Two unequal rooms joined by one door

The hard box 0 < x < 6, 0 < y < 3 has a thin hard wall at x = 4, open for 0 < y < 1. Bound the lowest levels of the continuum −∇².

Bounds, including those on the lowest level's shift, are rounded outwards (lower ones down, upper ones up). Gaps, percentages and the shift come from the printed numbers.

Without the wall, the first levels are 5π²/36 = 1.371 and 2π²/9 = 2.193. With the door shut, the first is 25π²/144 = 1.713473. At energy E, the mode sin qy with q = mπ/3 has κ = √(q² − E), and with unit value at the wall and zero at both ends, its slope drops there by D = κ(coth 4κ + coth 2κ).

Weinstein's method lowers the levels by relaxing ψ = 0 on the wall to the single condition ∫gψ dy = 0. Take g = 3 on (1, 1.25) and 1 on (1.25, 3), so that G = ∫g sin qy dy = [3 cos(q) − 2 cos(5q/4) − cos(3q)]/q. At E = 1.69:

m | κ | D | G | G²/D ≤
1 | 0.77031i | −12.725 | 1.8930 | −0.2816
2 | 1.642 | 3.289 | −0.3667 | 0.0409
3 | 2.860 | 5.720 | −0.186 | 0.0061
4 | 3.982 | 7.964 | −0.8356 | 0.0877
5 | 5.072 | 10.14 | 0.109 | 0.0012
6 | 6.147 | 12.29 | 0.318 | 0.0083
7 | 7.214 | 14.43 | 0.605 | 0.0254
8 | 8.276 | 16.55 | −0.179 | 0.0020
9 | 9.335 | 18.67 | −0.362 | 0.0071
10 | 10.39 | 20.78 | −0.404 | 0.0079

The later terms add at most 0.0190, for a total of at most −0.076. A negative total means that the constraint removes the one level below E, so λ₁ ≥ 1.69. From above, let ψ solve −∇²ψ = Eψ in each room. Across the door it is piecewise linear, with 0 at the ends and 1 at 0.5. Its transform is F = [4 sin(q/2) − 2 sin(q)]/q². At E = 1.71:

m | κ | D | F | F²D ≤
1 | 0.78318407i | −88.426 | 0.24434 | −5.279
2 | 1.636 | 3.2767 | 0.3949 | 0.511
3 | 2.8565 | 5.713 | 0.4053 | 0.939
4 | 3.97944 | 7.9589 | 0.29615 | 0.699
5 | 5.070 | 10.14 | 0.136 | 0.188
7 | 7.213 | 14.43 | −0.0695 | 0.070
8 | 8.275 | 16.55 | −0.074 | 0.091
9 | 9.334 | 18.67 | −0.045 | 0.038
10 | 10.39 | 20.78 | −0.016 | 0.006
11 | 11.445 | 22.89 | −0.002 | 0.001

The modes that the table skips have F = 0. The later terms add at most 0.055, for a total of at most −2.681. This has the sign of ∫|∇ψ|² − Eψ², so λ₁ ≤ 1.71. With several functions of each kind the sums become matrices, whose negative eigenvalues count the levels. The first row below starts afresh, with a constant g on each piece of wall and a single hat function in each door, and later rows subdivide these, most finely near the wall's tips. Levels that the first row already fixes to within 0.05% are left out.

functions g, ψ | λ₁ | λ₂ | λ₄ | λ₅ | λ₁'s gap/shift | time
1, 1 | 1.686 to 1.707 | 3.16 to 3.47 | 4.77 to 4.98 | 5.48 to 6.40 | 195% | 0.1 s
4, 2 | 1.7006 to 1.7043 | 3.391 to 3.439 | 4.961 to 4.973 | 6.20 to 6.32 | 34% | 0.1 s
7, 5 | 1.70224 to 1.70301 | 3.411 to 3.422 | 4.967 to 4.970 | 6.239 to 6.268 | 7.1% | 0.2 s
14, 12 | 1.702621 to 1.702686 | 3.416 to 3.417 | 4.968 to 4.969 | 6.253 to 6.256 | 0.60% | 0.2 s

The shift of λ₁ from the shut room is 0.01078 to 0.01086, and the table divides by the first. That is 3.1% of what removing the wall would give, with 33% of it open.